A moment bootstrap for the site-dependent Hubbard model on the orthogonal-dimer chain at n = 1

Spin-½ electrons move on an infinite one-dimensional lattice with sites A, B, C and D in each cell. Each cell's bonds, with the far end's cell offset in brackets, are of three types:
  α (sides): A–B, A–C, B–D, C–D, with t = 1
  β (dimers): B–C, with t = 0.7
  γ (dimers): D–A(1), with t = 0.7
Each site has three bonds.

  H = −Σ_bonds t T_ij + Σ_sites U d_i,

with T_ij = Σ_σ (c†_iσ c_jσ + h.c.), n_i = n_i↑ + n_i↓ and d_i = n_i↑ n_i↓. Here U = −2 on A and D; U = 2 on B and C. There is n = 1 electron per site, and e is the ground-state energy per site. Which families of operators raise the lower bound on e most?

Bounds on e are rounded outwards (lower ones down, upper ones up). Gaps and percentages come from the rounded bounds.

For any operators O_a, the matrix ⟨O_a† O_b⟩ is positive semidefinite. The expectation values (moments) of a ground state averaged over the symmetries of H obey this. So the least energy of all symmetric moments that do, and that have the given density, is a lower bound, which a sum of squares certifies. Sites are named by position, so B1 is site B of cell 1. The equations of motion
  [c↑(A1), H] = −0.7 c↑(D0) − 2 n↓(A1) c↑(A1) − [c↑(B1) + c↑(C1)],
  [c↑(B0), H] = −[c↑(A0) + c↑(D0)] + 2 n↓(B0) c↑(B0) − 0.7 c↑(C0)
suggest which O to try.

Positive density matrices on single bonds, kept throughout, give e ≥ −2.72238. At that optimum the amplitudes g = ⟨c†_i↑ c_j↑⟩ around site A have Σg² = 2 × 0.494² + 0.426² ≈ 0.670, above Pauli's limit ⟨n↑⟩(1 − ⟨n↑⟩) = 0.5742 × 0.4258 ≈ 0.244. Operators are taken from windows: those of radius 0 to 2, counted in bonds, around the sites D0 A1 hold 2, 6 and 8 sites. Taking as O every c_i and c†_i in the largest window gives −1.89532. That optimum has Σg² = 2 × 0.2363² + 0.1521² ≈ 0.135. The site is empty, spin up, spin down or doubly occupied with probabilities 0.175, 0.0715, 0.0715 and 0.682, for which Cauchy–Schwarz allows 0.0715(√0.175 + √0.682)² ≈ 0.111, so no state has these moments. Adding b_iσ = (2n_i,−σ − 1)c_iσ gives −1.78312. With windows of radius 0, 1 and 2 this bound is −2.72238, −1.81713 and −1.78312.

Upper bounds come from trial states. Uncorrelated sites, filled at random so as to minimize just the on-site terms, have energy −1. A Hartree–Fock state with no appreciable local spins and about equal densities on equivalent sites gives e ≤ −1.74868. Matrix-product states of bond dimension 16 and 40 give e ≤ −1.75984 and −1.75990. A gap is the distance from a lower bound to −1.75990, relative to the energy −1 + 1.75990 = 0.75990 gained over the uncorrelated sites.

Each round now tries every remaining family and keeps the best. One-site operators fill the window of radius 2, and the others that of radius 1, which has 7 bonds. Here a pair i, j is a bond; a triple i, j, k is any three connected sites; l is two bonds from i; ñ_i = n_i − 1; S is the spin. Adjoints and all spin components are included. The 4-site ρ is the density matrix of the sites B0 C0 D0 A1. A ground state also has ⟨[H, O]⟩ = 0, which is tried for number-conserving O of low degree whose equation needs no new moments. Each entry is the rise of the rounded lower bound, in percent of the distance 0.02322 from −1.78312 to the upper bound, and 0 stands for anything under 0.05.
family | new moments at first | round 1 | round 2 | round 3 | round 4 | round 5 | round 6
{n_i, n_i², S_i, c†_i c_j} | 90 | 7.5 | 0.2 | 0 | 0 | 0 | 0
{c_i c_i, c_i c_j} | 34 | 6.2 | 1.7 | 0.2 | 0.1 | 0 | 0
ñ_i c_j | 62 | 35.3 | 2.7 | 1.3 | 0.5 | 0.3 | 0.4
S_i c_j | 77 | 44.6 | kept | kept | kept | kept | kept
c†_i c_j c_j | 64 | 15.1 | 2.6 | 2.0 | 1.0 | kept | kept
S_i S_j | 18 | 0 | 0 | 0 | 0 | 0 | 0
ñ_i ñ_j | 9 | 0 | 0 | 0 | 0 | 0 | 0
{c†_i b_j, b†_i b_j} | 159 | 2.4 | 0 | 0 | 0 | 0 | 0
c†_i c_j c_k | 210 | 12.9 | 4.8 | 3.1 | kept | kept | kept
S_i c_l | 42 | 0.1 | 0.8 | 0.5 | 0.3 | 0.2 | 0.2
4-site ρ | 486 | 34.5 | 6.9 | kept | kept | kept | kept
⟨[H, O]⟩ = 0 | 0 | 0.9 | 0.1 | 0.3 | 0.3 | 0.8 | kept
Once S_i c_j is in, the gain from S_i c_l grows from 0.1% to 0.8%. Once c†_i c_j c_j is in, the gain from ⟨[H, O]⟩ = 0 grows from 0.3% to 0.8%. Most of what ñ_i c_j offered in round 1 is also supplied by S_i c_j. Most of what 4-site ρ offered in round 1 is also supplied by S_i c_j.

In the ladder each row adds to those above it. The last columns are some uncertified means at one optimum. Sums and limits use their unrounded values.
added | moments | largest matrix | seconds for this solve alone | lower bound | gap | d_i on A and D | d_i on B and C | T_ij on α | T_ij on β | T_ij on γ | Σg² | its Cauchy–Schwarz limit
bonds only | 30 | 4 | <0.1 | −2.72238 | 127% | 0.330 | 0.181 | 1.978 | 1.703 | 1.703 | 0.670 | 0.244
c_i | 37 | 8 | <0.1 | −1.89532 | 18% | 0.682 | 0.011 | 0.945 | 0.986 | 0.609 | 0.135 | 0.111
b_i | 54 | 16 | <0.1 | −1.78312 | 3.1% | 0.658 | 0.027 | 0.935 | 0.809 | 0.427 | 0.121 | 0.157
S_i c_j | 131 | 30 | 0.1 | −1.77276 | 1.7% | 0.656 | 0.029 | 0.936 | 0.787 | 0.408 | 0.120 | 0.158
4-site ρ | 590 | 36 | 1 | −1.77115 | 1.5% | 0.657 | 0.029 | 0.936 | 0.791 | 0.397 | 0.119 | 0.158
c†_i c_j c_k | 790 | 66 | 2 | −1.77043 | 1.4% | 0.656 | 0.029 | 0.937 | 0.787 | 0.391 | 0.119 | 0.158
c†_i c_j c_j | 880 | 80 | 2 | −1.77020 | 1.4% | 0.657 | 0.030 | 0.937 | 0.788 | 0.389 | 0.119 | 0.158
⟨[H, O]⟩ = 0 | 880 | 80 | 2 | −1.77002 | 1.3% | 0.657 | 0.030 | 0.938 | 0.786 | 0.385 | 0.119 | 0.157
ñ_i c_j | 984 | 94 | 2 | −1.76993 | 1.3% | 0.657 | 0.030 | 0.938 | 0.785 | 0.383 | 0.119 | 0.157
all the others at once | 1387 | 102 | 4 | −1.76989 | 1.3% | 0.657 | 0.030 | 0.938 | 0.785 | 0.383 | 0.119 | 0.157
A spin with three neighbours has Σ_j S_i·S_j ≥ −1.25. In the row 'c_i', site A holds a spin with probability 0.143, which allows −0.179, yet the sum is −0.257. The later rows respect this to 0.01 at that site.

From the bound −1.76993 after round 6, leaving out c_i costs 0.02160; b_i costs 0.00095; c†_i c_j c_k costs 0.00038; c†_i c_j c_j costs 0.00029; ⟨[H, O]⟩ = 0 costs 0.00020; 4-site ρ costs 0.00015; ñ_i c_j costs 0.00009; S_i c_j costs 0.00007.

The gap 0.00999 of the best bound splits among the terms of H by the difference of their uncertified means:
term | coefficient per site | mean in the bound | in the best trial state | part of the gap
d_i on A and D | −1 | 0.65723 | 0.66822 | −0.01099
d_i on B and C | 1 | 0.02957 | 0.02812 | −0.00145
T_ij on α bonds | −1 | 0.93775 | 0.93949 | −0.00174
T_ij on β bonds | −0.175 | 0.78540 | 0.75729 | 0.00492
T_ij on γ bonds | −0.175 | 0.38304 | 0.27312 | 0.01924
These approximate parts add up to 0.00998.

Result: −1.76989 ≤ e ≤ −1.75990, a gap of 1.3%. The best mean-field energy found, −1.74868, is too high by 0.01122 to 0.02121.